Ranking 4 shapes of H₆⁵⁺

Shape I: Sites 1–6 are fixed in the xy plane at (0,0), (0,1), (0,2), (1,1), (2,0) and (2,1), in units of 0.9.
Shape II: Sites 1–6 are fixed in the xy plane at (0,0), (1,0), (1,1), (2,1), (2,2) and (3,1), in units of 0.9.
Shape III: Sites 1–6 are fixed in the xy plane at (0,0), (1,0), (1,1), (1,2), (2,1) and (3,1), in units of 0.9.
Shape IV: Sites 1–6 are fixed in the xy plane at (0,0), (0,1), (1,1), (2,1), (3,0) and (3,1), in units of 0.9.
Each site holds a proton. An electron in ℝ³ has H = −½Δ − Σ Zᵢ/rᵢ in atomic units, Zᵢ being the 6 charges and rᵢ its distances to them. How do I, II, III and IV rank by the ground energy E, and by E + U with the nuclear repulsion U?

Bounds are rounded outwards (lower ones down, upper ones up). Differences and the percentage come from the printed bounds.

First, each one's point group, its repulsion, and the upper bound from an atomic orbital exp(−Zᵢrᵢ) on the best site:
I (Cs): U = 5/0.9 + 3/√1.62 + 3/1.8 + 3/√4.05 + 1/√6.48 is in [11.4627, 11.4628]. Site 4 feels the potential 2/0.9 + 3/1.27 ≈ 4.58, and gives E ≤ −3.96.
II (Cs): U = 5/0.9 + 4/√1.62 + 1/1.8 + 3/√4.05 + 1/√6.48 + 1/√8.1 is in [11.4887, 11.4888]. Site 4 feels the potential 3/0.9 + 1/1.27 + 1/2.01 ≈ 4.62, and gives E ≤ −3.90.
III (Cs): U = 5/0.9 + 3/√1.62 + 2/1.8 + 4/√4.05 + 1/√8.1 is in [11.3626, 11.3627]. Site 3 feels the potential 3/0.9 + 1/1.27 + 1/1.8 ≈ 4.68, and gives E ≤ −3.94.
IV (C₂v): U = 5/0.9 + 2/√1.62 + 2/1.8 + 2/√4.05 + 2/2.7 + 2/√8.1 is in [10.6752, 10.6753]. Site 3 feels the potential 2/0.9 + 1/1.27 + 1/1.8 + 1/2.01 ≈ 4.06, and gives E ≤ −3.65.

By Lieb's monotonicity theorem, E can't fall if none of the 15 distances shrinks. No matching of equal nuclei does that for any two of I, II, III and IV.

Write E = −k²/2. Relative to −½Δ + k²/2, each k/rᵢ has the eigenvalue 1/n on the nth shell of Sturmians (hydrogen orbitals with exponent k) about its site. Raising these to 1/(N+1) past shell N can only strengthen the attraction, and dropping them only weaken it, so finite matrices enclose E (Birman–Schwinger). The table has these enclosures, and how many of the 6 pairs they order.
N | I | II | III | IV | by E | by E+U | time
2 | [−5.13, −3.58] | [−5.17, −3.59] | [−5.16, −3.59] | [−4.92, −3.16] | 0 | 0 | 50 ms
4 | [−4.81, −4.67] | [−4.83, −4.64] | [−4.83, −4.67] | [−4.43, −4.17] | 3 | 3 | 80 ms
6 | [−4.787, −4.760] | [−4.796, −4.763] | [−4.806, −4.777] | [−4.386, −4.337] | 3 | 5 | 0.2 s
8 | [−4.783, −4.771] | [−4.791, −4.778] | [−4.801, −4.789] | [−4.379, −4.361] | 4 | 6 | 0.7 s
10 | [−4.7805, −4.7745] | [−4.7886, −4.7822] | [−4.7990, −4.7929] | [−4.3758, −4.3676] | 6 | 6 | 2.7 s

With the best bounds above, the differences in E are II − III in [0.004, 0.017], I − II in [0.001, 0.015] and IV − I in [0.398, 0.413]. So III < II < I < IV. The widest enclosure is 2.0% of the least difference between III and IV, 0.4171. Despite a smaller U, III binds the electron better than I and III binds the electron better than II. The single orbitals wrongly put I below II and I below III. The differences in E + U are III − IV in [0.255, 0.271], I − III in [0.112, 0.125] and II − I in [0.011, 0.025]. So IV < III < I < II.